Stretching zero-point energy of 1-chloro-1,1,2-trifluoroethane

Consider the 7 bonds of 1-chloro-1,1,2-trifluoroethane (SMILES FCC(F)(F)Cl), with the dihedral Cl–C–C–F near 180°, leaving out all other motion: 1 is C–Cl (1.799 Å, a = 1.69 Å⁻¹); 2 is C–C (1.523 Å, a = 1.83 Å⁻¹); 3 is C–F (1.368 Å, a = 2.01 Å⁻¹); 4 and 5 are C–F (1.339 Å, a = 2.12 Å⁻¹); 6 and 7 are C–H (1.102 Å, a = 1.93 Å⁻¹). With Δrᵢ a bond's extension and aᵢ its Morse parameter, let xᵢ = aᵢΔrᵢ ∈ ℝ, pᵢ = −i∂/∂xᵢ and yᵢ = 1 − exp(−xᵢ). Wilson's kinetic matrix and B3LYP/def2-SVP force constants, rounded and without couplings under 0.4%, give symmetric matrices g and f. In cm⁻¹, H = p·gp + y·fy, with

p·gp = 5.39p₁² + 9.41p₂² + 9.26p₃² + 10.3(p₄² + p₅²) + 67.5(p₆² + p₇²) − 2.8p₁p₂ − 3.3(p₁p₄ + p₁p₅) − 3.4p₂p₃ − 3.9(p₂p₄ + p₂p₅) − 3.2(p₂p₆ + p₂p₇) − 3.7(p₃p₆ + p₃p₇) − 3.8p₄p₅ − 3.5p₆p₇,
y·fy = 26900y₁² + 33600y₂² + 38600y₃² + 35600(y₄² + y₅²) + 35900(y₆² + y₇²) + 3400y₁y₂ + 780y₁y₃ + 8600(y₁y₄ + y₁y₅) + 4600y₂y₃ + 4200(y₂y₄ + y₂y₅) + 310(y₂y₆ + y₂y₇) + 860(y₃y₄ + y₃y₅) + 2800(y₃y₆ + y₃y₇) + 9300y₄y₅ + 380y₆y₇.

Bound its lowest eigenvalue E. All claims are about this model, not about experiment.

Bounds, including any figure marked "at least", are rounded outwards (lower ones down, upper ones up); within lower bounds, ε and d·η/2 are rounded up, and the bonds' energies down. The percentages below come from the printed numbers.

Uncoupled, each bond would be a Morse oscillator with energy √(gᵢᵢfᵢᵢ) − gᵢᵢ/4, in all 379.429 + 559.943 + 595.545 + 2·602.966 + 2·1539.804 = 5820.457. Since |2gᵢⱼpᵢpⱼ| ≤ ε(gᵢᵢpᵢ² + gⱼⱼpⱼ²) for ε = |gᵢⱼ|/√(gᵢᵢgⱼⱼ), and likewise for f, paying for the cross terms leaves the shares (0.359, 0.094, 0.669, 0.394, 0.394, 0.836, 0.836) of the gᵢᵢ and (0.652, 0.747, 0.823, 0.657, 0.657, 0.951, 0.951) of the fᵢᵢ. So E ≥ 183.73 + 148.77 + 442.07 + 2·307.07 + 2·1373.9 = 4136.51, and with one quantum in bond 2 the next level is at least 4432.75.

Completing a square with any vector field F(x) gives p·gp ≥ div F − F·g⁻¹F. Take F = N(y − η) for a matrix N with diagonal d, so that div F = Σdᵢ(1 − yᵢ), and put η = f⁻¹d/2. What remains is a quadratic form, and

E ≥ tr N − d·η/2 whenever f − Nᵀg⁻¹N ⪰ 0.

For N = diag(239.1, 293.3, 495.2, 430.1, 430.1, 1465.7, 1465.7) that matrix has the pivots 13200, 20900, 10200, 11300, 9460, 2340, 2.34, and E ≥ 4819.2 − 33.49. The choice N = √(gf) makes the matrix vanish. Its trace is half the sum of the harmonic frequencies 643.1, 982.5, 1169.5, 1229.0, 1273.2, 3078.3, 3145.1, which before their rounding is at least 5760.35. It has d = (352.33, 538.37, 589.24, 584.79, 584.79, 1555.41, 1555.41) and η = (0.00400, 0.00643, 0.00552, 0.00644, 0.00644, 0.0213, 0.0213), whose unrounded values give d·η/2 ≤ 40.98.

From above, take the product of exp(−bᵢ(1 − mᵢ)xᵢ + bᵢyᵢ), with b = (70.65, 59.76, 64.56, 58.79, 58.79, 23.06, 23.06) and means ⟨y⟩ = m = (0.00445, 0.00673, 0.0056, 0.00664, 0.00664, 0.0213, 0.0213). Its energy is 2890.98 (kinetic) + 2891.21 (variances) + 41.56 (m·fm). Ritz's method multiplies it by polynomials in y. Each distance below is to the best opposite bound, 5719.37 or 5719.75, relative to the anharmonic correction 40.98.

method | bound | distance | time
N diagonal | ≥ 4785.71 | 2280% | 30 ms
N on bonds that meet (31 entries) | ≥ 5715.2 | 11% | 50 ms
N full (49 entries) | ≥ 5719.37 | 0.93% | 20 ms
degree 0 (1 function) | ≤ 5823.8 | 255% | 60 ms
degree 2 (36 functions) | ≤ 5731.0 | 28% | 60 ms
degree 4 (330 functions) | ≤ 5721.2 | 4.5% | 100 ms
degree 6 (1716 functions) | ≤ 5719.91 | 1.3% | 200 ms
degree 8 (6435 functions) | ≤ 5719.75 | 0.93% | 600 ms

Temple's inequality cannot start, since 4432.75 is 1290 below the trial energy. So 5719.37 ≤ E ≤ 5719.75 for 1-chloro-1,1,2-trifluoroethane, and the uncoupled value is too high by at least 100.

Forcing some entries of N to zero, and maximizing its trace again, shows what the 5 kinds of pair with the largest |NᵢⱼNⱼᵢ| are worth; the loss is the fall in the lower bound. Couplings are relative to the geometric mean of the diagonal, and the correlation of the y's is the Ritz state's.

pairs | bonds | in g | in f | correlation | loss
(2,4) (2,5) | C–C, C–F | −0.198 | 0.061 | −0.128 | 140
(1,2) | C–Cl, C–C | −0.197 | 0.057 | −0.133 | 88
(2,3) | C–C, C–F | −0.182 | 0.064 | −0.126 | 63
(4,5) | C–F, C–F | −0.184 | 0.131 | −0.152 | 49
(1,4) (1,5) | C–Cl, C–F | −0.221 | 0.139 | −0.176 | 94

For other masses, recalculate the full N, and the Ritz value at degree 8 with b and m adapted to the new g. A deuteron on bond 6 makes g₆₆ = 36.37 and 5310.65 ≤ E ≤ 5311.04.

Gaps and ratios use the printed bounds unless stated. Intermediate decimals and uncertified values are each rounded from full precision. The final lower bound is that of the full N, kept to eight decimals.